Local energies for Rydberg atoms with blockade on a graph of five sites and seven bonds

The bonds ⟨ij⟩ are 1–2, 1–3, 1–4, 2–5, 3–4, 3–5, 4–5. Each atom is 0 or 1 (excited, at energy δ), and bonded atoms are never both excited. Each allowed flip has amplitude −g. Enclose the lowest eigenvalue E₀ for
  (a) g = 2; δ = 1
  (b) g = 1; δ = −3

Bounds are rounded outwards (lower ones down, upper ones up). Percentages come from the rounded numbers as printed.

(a) No off-diagonal element is positive, so by Perron–Frobenius some ground state is nonnegative and has every symmetry. Up to the site permutations (1 5) and (3 4), the amplitudes (with their weights) are ψ₁ on 00000 (1), ψ₂ on 10000 (2), ψ₃ on 01000 (1), ψ₄ on 00100 (2), ψ₅ on 10001 (1), ψ₆ on 01100 (2). The weight w counts the configurations that share an amplitude. H is symmetric for the squared norm Σ wψ², and ⟨H⟩ = Σ wψ(Hψ)/Σ wψ². On the amplitudes, H acts as
  (Hψ)₁ = −4ψ₂ − 2ψ₃ − 4ψ₄
  (Hψ)₂ = −2ψ₁ + ψ₂ − 2ψ₅
  (Hψ)₃ = −2ψ₁ + ψ₃ − 4ψ₆
  (Hψ)₄ = −2ψ₁ + ψ₄ − 2ψ₆
  (Hψ)₅ = −4ψ₂ + 2ψ₅
  (Hψ)₆ = −2ψ₃ − 2ψ₄ + 2ψ₆
The row sums are −10, −3, −5, −3, −2, −2, so E₀ ≥ −10 (Gershgorin).

For any positive ψ, the lowest level is a weighted average of the entry-by-entry ratios Hψ/ψ, as the overlap of ψ with that nonnegative ground state shows. So the least ratio is a lower bound (Barta), while ⟨H⟩ is an upper bound. ψ = (6, 3, 4, 3, 2, 2) gives Hψ = (−32, −13, −16, −13, −8, −10), with ratios of about −5.33, −4.33, −4, −4.33, −4, −5. The least gives E₀ ≥ −16/3 ≥ −5.3334, and ⟨H⟩ = (−192 − 78 − 64 − 78 − 16 − 40)/(36 + 18 + 16 + 18 + 4 + 8) = −4.68.

ψ = (20, 9, 11, 9, 6, 6) gives Hψ = (−94, −43, −53, −43, −24, −28), with ratios of about −4.7, −4.78, −4.82, −4.78, −4, −4.67. The least gives E₀ ≥ −53/11 ≥ −4.8182, and ⟨H⟩ = (−1880 − 774 − 583 − 774 − 144 − 336)/(400 + 162 + 121 + 162 + 36 + 72) = −4491/953 ≤ −4.7124.

ψ = (81, 36, 46, 37, 22, 25) gives Hψ = (−384, −170, −216, −175, −100, −116), with ratios of about −4.74, −4.72, −4.70, −4.73, −4.55, −4.64. The least gives E₀ ≥ −128/27 ≥ −4.7408, and ⟨H⟩ = (−31104 − 12240 − 9936 − 12950 − 2200 − 5800)/(6561 + 2592 + 2116 + 2738 + 484 + 1250) ≤ −4.7157.

Hence −4.7408 ≤ E₀ ≤ −4.7157, a gap of 0.53% of the trial energy's depth below the best unsymmetrized configuration (at 0). Numerically (uncertified) E₀ ≈ −4.7160, so the lower bound has 99% of the slack.

(b) Now
  (Hψ)₁ = −2ψ₂ − ψ₃ − 2ψ₄
  (Hψ)₂ = −ψ₁ − 3ψ₂ − ψ₅
  (Hψ)₃ = −ψ₁ − 3ψ₃ − 2ψ₆
  (Hψ)₄ = −ψ₁ − 3ψ₄ − ψ₆
  (Hψ)₅ = −2ψ₂ − 6ψ₅
  (Hψ)₆ = −ψ₃ − ψ₄ − 6ψ₆
The row sums are −5, −5, −6, −5, −8, −8, so E₀ ≥ −8.

ψ = (1, 1, 2, 1, 2, 3) gives Hψ = (−6, −6, −13, −7, −14, −21), with ratios −6, −6, −6.5, −7, −7, −7. The least gives E₀ ≥ −7, and ⟨H⟩ = (−6 − 12 − 26 − 14 − 28 − 126)/(1 + 2 + 4 + 2 + 4 + 18) = −212/31 ≤ −6.8387.

ψ = (4, 3, 9, 5, 7, 15) gives Hψ = (−25, −20, −61, −34, −48, −104), with ratios of about −6.25, −6.67, −6.78, −6.8, −6.86, −6.93. The least gives E₀ ≥ −104/15 ≥ −6.9334, and ⟨H⟩ = (−100 − 120 − 549 − 340 − 336 − 3120)/(16 + 18 + 81 + 50 + 49 + 450) = −55/8 = −6.875.

ψ = (12, 8, 31, 17, 18, 54) gives Hψ = (−81, −54, −213, −117, −124, −372), with ratios of about −6.75, −6.75, −6.87, −6.88, −6.89, −6.89. The least gives E₀ ≥ −62/9 ≥ −6.8889, and ⟨H⟩ = (−972 − 864 − 6603 − 3978 − 2232 − 40176)/(144 + 128 + 961 + 578 + 324 + 5832) ≤ −6.8815.

Hence −6.8889 ≤ E₀ ≤ −6.8815, a gap of 0.84% of the trial energy's depth below the best unsymmetrized configuration (at −6). Numerically E₀ ≈ −6.88185, so the lower bound has 95% of the slack.